Testing twelve moments of five fermion modes

The c are fermion operators, and n = c†c. Does any state have these means?
  (a) ⟨n₁⟩ = 0.18, ⟨n₃⟩ = 0.4, ⟨n₄⟩ = 0.4, ⟨n₅⟩ = 0.88, ⟨n₁n₄⟩ = 0.18, ⟨n₃n₄⟩ = 0.08, ⟨n₃n₅⟩ = 0.08, ⟨n₄n₅⟩ = 0.12, ⟨c†₃c₅⟩ = 0.2, ⟨n₃c†₂c₄⟩ = 0.04, ⟨n₄c†₃c₅⟩ = −0.14, ⟨c†₂c†₅c₄c₃⟩ = −0.4
  (b) ⟨n₁⟩ = 0.48, ⟨n₃⟩ = 0.5, ⟨n₄⟩ = 0.54, ⟨n₅⟩ = 0.6, ⟨n₁n₄⟩ = 0.38, ⟨n₃n₄⟩ = 0.2, ⟨n₃n₅⟩ = 0.24, ⟨n₄n₅⟩ = 0.44, ⟨c†₃c₅⟩ = 0.06, ⟨n₃c†₂c₄⟩ = 0.18, ⟨n₄c†₃c₅⟩ = −0.14, ⟨c†₂c†₅c₄c₃⟩ = −0.2
  (c) ⟨n₁⟩ = 0.32, ⟨n₃⟩ = 0.46, ⟨n₄⟩ = 0.64, ⟨n₅⟩ = 0.8, ⟨n₁n₄⟩ = 0, ⟨n₃n₄⟩ = 0.16, ⟨n₃n₅⟩ = 0.2, ⟨n₄n₅⟩ = 0.6, ⟨c†₃c₅⟩ = 0.22, ⟨n₃c†₂c₄⟩ = 0.14, ⟨n₄c†₃c₅⟩ = 0.36, ⟨c†₂c†₅c₄c₃⟩ = −0.26
  (d) ⟨n₁⟩ = 0.64, ⟨n₃⟩ = 0.36, ⟨n₄⟩ = 0.16, ⟨n₅⟩ = 0.36, ⟨n₁n₄⟩ = 0.16, ⟨n₃n₄⟩ = 0, ⟨n₃n₅⟩ = 0.04, ⟨n₄n₅⟩ = 0, ⟨c†₃c₅⟩ = 0, ⟨n₃c†₂c₄⟩ = −0.2, ⟨n₄c†₃c₅⟩ = 0, ⟨c†₂c†₅c₄c₃⟩ = −0.2

(a) For A = x₁·n₁c₂ + x₂·n₃c₄ + x₃·n₄c₂ + x₄·c†₅c₄c₃ with real x, every state has ⟨A†A + AA†⟩ = xᵀMx ≥ 0 (the T2 condition). Here Mᵢⱼ is the real part of ⟨Oᵢ†Oⱼ + OⱼOᵢ†⟩, for the operators O in A. The given means are real, so the adjoint of each operator has the same mean:
  M₁₁ = ⟨n₁⟩; M₁₂ = 0; M₁₃ = ⟨n₁n₄⟩; M₁₄ = 0
  M₂₂ = ⟨n₃⟩; M₂₃ = −⟨n₃c†₂c₄⟩; M₂₄ = −⟨c†₃c₅⟩ + ⟨n₄c†₃c₅⟩
  M₃₃ = ⟨n₄⟩; M₃₄ = −⟨c†₂c†₅c₄c₃⟩
  M₄₄ = ⟨n₅⟩ + ⟨n₃n₄⟩ − ⟨n₃n₅⟩ − ⟨n₄n₅⟩
With the given numbers, M = [[0.18, 0, 0.18, 0], [0, 0.4, −0.04, −0.34], [0.18, −0.04, 0.4, 0.4], [0, −0.34, 0.4, 0.76]]. No principal 2 × 2 minor is negative. Completing squares,
  50xᵀMx = 9(x₁ + x₃)² + (1/11)(−2x₂ + 11x₃ + 20x₄)² + (1/22)(−49x₂ + 6x₄)² − (179/2)x₂².

The squared forms are independent, so a negative coefficient makes xᵀMx negative for some x, and no state has these means. For example, A = 2n₁c₂ + n₃c₄ − 2n₄c₂ + c†₅c₄c₃ demands 4⟨n₁⟩ + ⟨n₃⟩ + 4⟨n₄⟩ + ⟨n₅⟩ − 2⟨c†₃c₅⟩ − 8⟨n₁n₄⟩ + ⟨n₃n₄⟩ − ⟨n₃n₅⟩ − ⟨n₄n₅⟩ + 4⟨n₃c†₂c₄⟩ + 2⟨n₄c†₃c₅⟩ + 4⟨c†₂c†₅c₄c₃⟩ ≥ 0, but 4·0.18 + 0.4 + 4·0.4 + 0.88 − 2·0.2 − 8·0.18 + 0.08 − 0.08 − 0.12 + 4·0.04 + 2·(−0.14) + 4·(−0.4) = −0.08.

(b) With the given numbers, M = [[0.48, 0, 0.38, 0], [0, 0.5, −0.18, −0.2], [0.38, −0.18, 0.54, 0.2], [0, −0.2, 0.2, 0.12]]. Completing squares,
  50xᵀMx = (1/24)(24x₁ + 19x₃)² + (2/3)(−5x₂ + 5x₃ + 3x₄)² + (1/75)(25x₂ + 23x₃)² − (7057/600)x₃².

No state has these means: A = n₁c₂ − n₄c₂ + 2c†₅c₄c₃ demands ⟨n₁⟩ + ⟨n₄⟩ + 4⟨n₅⟩ − 2⟨n₁n₄⟩ + 4⟨n₃n₄⟩ − 4⟨n₃n₅⟩ − 4⟨n₄n₅⟩ + 4⟨c†₂c†₅c₄c₃⟩ ≥ 0, but 0.48 + 0.54 + 4·0.6 − 2·0.38 + 4·0.2 − 4·0.24 − 4·0.44 + 4·(−0.2) = −0.06.

(c) With the given numbers, M = [[0.32, 0, 0, 0], [0, 0.46, −0.14, 0.14], [0, −0.14, 0.64, 0.26], [0, 0.14, 0.26, 0.16]]. Completing squares,
  50xᵀMx = 16x₁² + (1/8)(7x₂ + 13x₃ + 8x₄)² + (3/232)(−49x₂ + 29x₃)² − (411/29)x₂².

No state has these means: A = n₃c₄ + n₄c₂ − 2c†₅c₄c₃ demands ⟨n₃⟩ + ⟨n₄⟩ + 4⟨n₅⟩ + 4⟨c†₃c₅⟩ + 4⟨n₃n₄⟩ − 4⟨n₃n₅⟩ − 4⟨n₄n₅⟩ − 2⟨n₃c†₂c₄⟩ − 4⟨n₄c†₃c₅⟩ + 4⟨c†₂c†₅c₄c₃⟩ ≥ 0, but 0.46 + 0.64 + 4·0.8 + 4·0.22 + 4·0.16 − 4·0.2 − 4·0.6 − 2·0.14 − 4·0.36 + 4·(−0.26) = −0.14.

(d) With the given numbers, M = [[0.64, 0, 0.16, 0], [0, 0.36, 0.2, 0], [0.16, 0.2, 0.16, 0.2], [0, 0, 0.2, 0.32]]. Completing squares,
  25xᵀMx = (4x₁ + x₃)² + (1/8)(5x₃ + 8x₄)² + (1/9)(9x₂ + 5x₃)² − (209/72)x₃².

No state has these means: A = n₃c₄ − 2n₄c₂ + c†₅c₄c₃ demands ⟨n₃⟩ + 4⟨n₄⟩ + ⟨n₅⟩ − 2⟨c†₃c₅⟩ + ⟨n₃n₄⟩ − ⟨n₃n₅⟩ − ⟨n₄n₅⟩ + 4⟨n₃c†₂c₄⟩ + 2⟨n₄c†₃c₅⟩ + 4⟨c†₂c†₅c₄c₃⟩ ≥ 0, but 0.36 + 4·0.16 + 0.36 − 0.04 + 4·(−0.2) + 4·(−0.2) = −0.28.